Stark shift of cyclopropylphosphine at 120 kV/cm

Treat cyclopropylphosphine (SMILES PC1CC1), with the dihedral H–C–P–(lone pair) near 55°, as a rigid rotor with principal axes a, b and c, ignoring nuclear spin and any torsion or inversion (whose tunnelling can average away a component of a real dipole). Its calculated dipole (B3LYP/def2-SVPD) is 1.12 D along the a axis and 0.43 D along the b axis. With no angular momentum about the field, a state is a function of the field's direction n = (x, y, z) in the frame (a, b, c). In GHz, with its rounded rotational constants, a coupling of 0.5034 per D·kV/cm and L = −i n×∇ on the unit sphere,

H = 14.9 L_x² + 3.56 L_y² + 3.32 L_z² − 67.7x − 26y.

Bound its lowest eigenvalue E, and how well 120 kV/cm orients the dipole. All claims are about this model, not about experiment.

Bounds, including derived ones and any figure marked "at least", are rounded outwards (lower ones down, upper ones up), and the field term's minimum is rounded down. Gaps and percentages come from the printed bounds.

The field term alone gives E ≥ −72.5210. To use the kinetic energy, take Barta's bound E ≥ min Hψ/ψ with ψ = exp(k·n). The linear part of this local energy is (6.88k_x − 67.7)x + (18.22k_y − 26)y, when k_z = 0, and the rest is −14.9(n×k)_x² − 3.56(n×k)_y² − 3.32(n×k)_z². Cancelling the linear part, with k ≈ (9.84, 1.43, 0), proves E ≥ −376, worse than before. The better choice k = (2.6, 0.67, 0) has

Hψ/ψ ≈ −49.812x − 13.793y − 1.49x² + 11.567xy − 22.443y² − 30.754z².

Add 30.76(x² + y² + z² − 1), which is zero, and complete the squares:

29.27(x + 0.1976y − 0.8509)² + 7.174(y − 0.2753)² + 0.00579z² − 52.497.

Done in exact fractions, this gives E ≥ −52.50.

From above, k = (3, 0.77, 0) has |⟨n⟩| = coth 2|k| − 1/(2|k|) = 0.8385743, with |k| = 3.097241, and energy (0.8385743/3.097241)(3.44·3² + 9.11·0.77² − 67.7·3 − 26·0.77). Hence E ≤ −50.564.

For a convergent ladder, keep the spherical harmonics up to J, and within the rest replace the field term by its minimum, about −72.5210. That lowers H and leaves only shell J + 1 coupled; higher shells lie above 3.32(J + 2)(J + 3) − 72.5210. At J = 0 the coupled levels solve E = −67.7²/[3(−65.64 − E)] − 26²/[3(−54.30 − E)], the rest of shell 1 lies at −54.06, and the bound is the least of all these.

J | lower | Ritz (upper) | gap/|E| | time
0 | −86 | 0 | 170% | 4 ms
1 | −75 | −38 | 73% | 5 ms
2 | −59 | −48 | 22% | 6 ms
3 | −51.21 | −50.27 | 1.9% | 6 ms
4 | −50.645 | −50.596 | 0.097% | 7 ms
5 | −50.6231 | −50.6213 | 0.0036% | 9 ms
6 | −50.622471 | −50.622431 | 7.9×10⁻⁵% | 10 ms
7 | −50.622461 | −50.622459 | 4.0×10⁻⁶% | 10 ms

So the exponentials miss E by 3.7% from below and 0.12% from above, and the ladder passes them at J = 3 and J = 4. Second-order perturbation theory, −(67.7²/6.88 + 26²/18.22)/3 = −234, is too low by at least 180. Harmonic libration about the field, with quanta 21.94 and 26.98, gives half their sum less 72.5210, or −48.06, too high by at least 2.5. Taken alone, the dipole along a gives [−47.879, −47.878] and the dipole along b gives [−9.3557, −9.3556]; their sum is too low by at least 6.6.

E is concave in the field, and its slope against the relative field is −√(67.7² + 26²)⟨cos⟩, for the angle between dipole and field. At 118.8 and 121.2 kV/cm it is at least −50.01929 and −51.22625, against at most −50.62245 midway. So (−50.01929 + 50.62245)/0.01 ≤ √(67.7² + 26²)⟨cos⟩ ≤ (−50.62245 + 51.22625)/0.01, and for cyclopropylphosphine ⟨cos⟩ lies in [0.83170, 0.83259]. The last Ritz state has ⟨n⟩ = (0.811, 0.21, 0), uncertified, for a dipole along (0.934, 0.359, 0). The next eigenvalue of this H, 6.88 above E without a field, lies in [−21.26912, −21.26908] by the last row's matrices, which is 29.3533 to 29.3534 above it.

Gaps and ratios use the printed bounds unless stated. Intermediate decimals and uncertified values are each rounded from full precision. The comparisons with E use the table's best bounds, which are tighter than the worked exponentials'.